He⁺ in a spherical cavity with a Robin wall: local-energy bounds

In atomic units, H = −½∇² − 2/r acts in the 3D continuum region r < 1.5, with ∂ψ/∂r = ½ψ at r = 1.5. Bound E, the lowest level with ℓ = 0, from both sides. Levels are counted within that sector.

Bounds are rounded outwards (lower ones down, upper ones up). Gaps come from the printed numbers.

Put r = 1.5x and write the radial function as f(x). On 0 < x < 1,
  Hf = [−2x f″ − 4f′ − 12f]/(9x).
The boundary condition is f′(1) = (3/4)f(1). If f > 0 inside, E lies between the extremes of the local energy e = Hf/f (Barta). For e to stay finite, f needs f′(0) = −3f(0) (the cusp).

For f = a₀ + a₁x + a₂x² that means 3a₀ + a₁ = 0 and 3a₀ − a₁ − 5a₂ = 0, so f = 5 − 15x + 6x². It has a zero between 0 and 1/2, since f(1/2) = −1, and gives no bound.

Degree 7 allows:
  f = 18 − 54x + 91x² − 100x³ + 81x⁴ − 46x⁵ + 17x⁶ − 3x⁷,
  f′ = −54 + 182x − 300x² + 324x³ − 230x⁴ + 102x⁵ − 21x⁶,
  f″ = 182 − 600x + 972x² − 920x³ + 510x⁴ − 126x⁵,
  9x·Hf = −444x + 1308x² − 2040x³ + 1788x⁴ − 876x⁵ + 132x⁶ + 36x⁷,
  e = (−148 + 436x − 680x² + 596x³ − 292x⁴ + 44x⁵ + 12x⁶)/(54 − 162x + 273x² − 300x³ + 243x⁴ − 138x⁵ + 51x⁶ − 9x⁷).
Expand both polynomials in x^j(1 − x)^(7 − j):
j | numerator | denominator | ratio
0 | −148 | 54 | −2.741
1 | −600 | 216 | −2.778
2 | −1172 | 435 | −2.694
3 | −1444 | 525 | −2.750
4 | −1168 | 423 | −2.761
5 | −624 | 225 | −2.773
6 | −212 | 75 | −2.827
7 | −32 | 12 | −2.667
The denominators are positive, so f has no other zero and e is a weighted mean of the ratios. Rows 6 and 7, rounded outwards, prove −2.827 ≤ E ≤ −2.666. Subdivision sharpens that to −2.769 ≤ E ≤ −2.666, with e least near x = 0.74.

Degree 8 does better:
  f = 91 − 273x + 460x² − 510x³ + 432x⁴ − 280x⁵ + 137x⁶ − 44x⁷ + 7x⁸,
  f′ = −273 + 920x − 1530x² + 1728x³ − 1400x⁴ + 822x⁵ − 308x⁶ + 56x⁷,
  f″ = 920 − 3060x + 5184x² − 5600x³ + 4110x⁴ − 1848x⁵ + 392x⁶,
  9x·Hf = −2244x + 6720x² − 11160x³ + 11616x⁴ − 8148x⁵ + 3284x⁶ − 480x⁷ − 84x⁸,
  e = (−2244 + 6720x − 11160x² + 11616x³ − 8148x⁴ + 3284x⁵ − 480x⁶ − 84x⁷)/(819 − 2457x + 4140x² − 4590x³ + 3888x⁴ − 2520x⁵ + 1233x⁶ − 396x⁷ + 63x⁸).
Expand both polynomials in x^j(1 − x)^(8 − j):
j | numerator | denominator | ratio
0 | −2244 | 819 | −2.7399
1 | −11232 | 4095 | −2.7429
2 | −26952 | 9873 | −2.7299
3 | −39888 | 14517 | −2.7477
4 | −39348 | 14373 | −2.7376
5 | −26812 | 9801 | −2.7356
6 | −12468 | 4536 | −2.7487
7 | −3576 | 1305 | −2.7402
8 | −496 | 180 | −2.7556
Rows 8 and 2, rounded outwards, prove −2.7556 ≤ E ≤ −2.7298. Subdivision sharpens that to −2.7556 ≤ E ≤ −2.7390, with e least at x = 1.

The next level in the sector is Δ ≈ 2.67 higher. Polynomials fitted to flatten e about a numerical solution's energy, checked exactly, give:
degree | lower | upper | gap/Δ | seconds
4 | −3.15 | −2.29 | 0.32 | 0.007
6 | −2.757 | −2.729 | 0.010 | 0.01
8 | −2.74386 | −2.74344 | 1.6e-4 | 0.01
10 | −2.7436523 | −2.7436482 | 1.5e-6 | 0.02
13 | −2.7436502827 | −2.7436502807 | 7.5e-10 | 0.03

At E ≈ −2.744 the eigenfunction's series begins 1 − 3x + 5.06x² − 5.62x³ + 4.81x⁴ − 3.27x⁵, and f/91 begins 1 − 3x + 5.05x² − 5.60x³ + 4.75x⁴ − 3.08x⁵. The printed f of degree 8 has ⟨r⟩ ≈ 0.9607, against 0.9619 for the eigenfunction (both uncertified). Its bounds are 0.0062 Δ apart, while its mean energy is only 2.3e-6 Δ above E (from unrounded values).

Local-energy bounds on the same level with ∂ψ/∂r = −σψ at r = 1.5:
σ | lower | upper
0 | −2.4368 | −2.4367
0.7 | −2.1990 | −2.1989
7 | −1.8125 | −1.8124
∞ (ψ = 0) | −1.6959 | −1.6958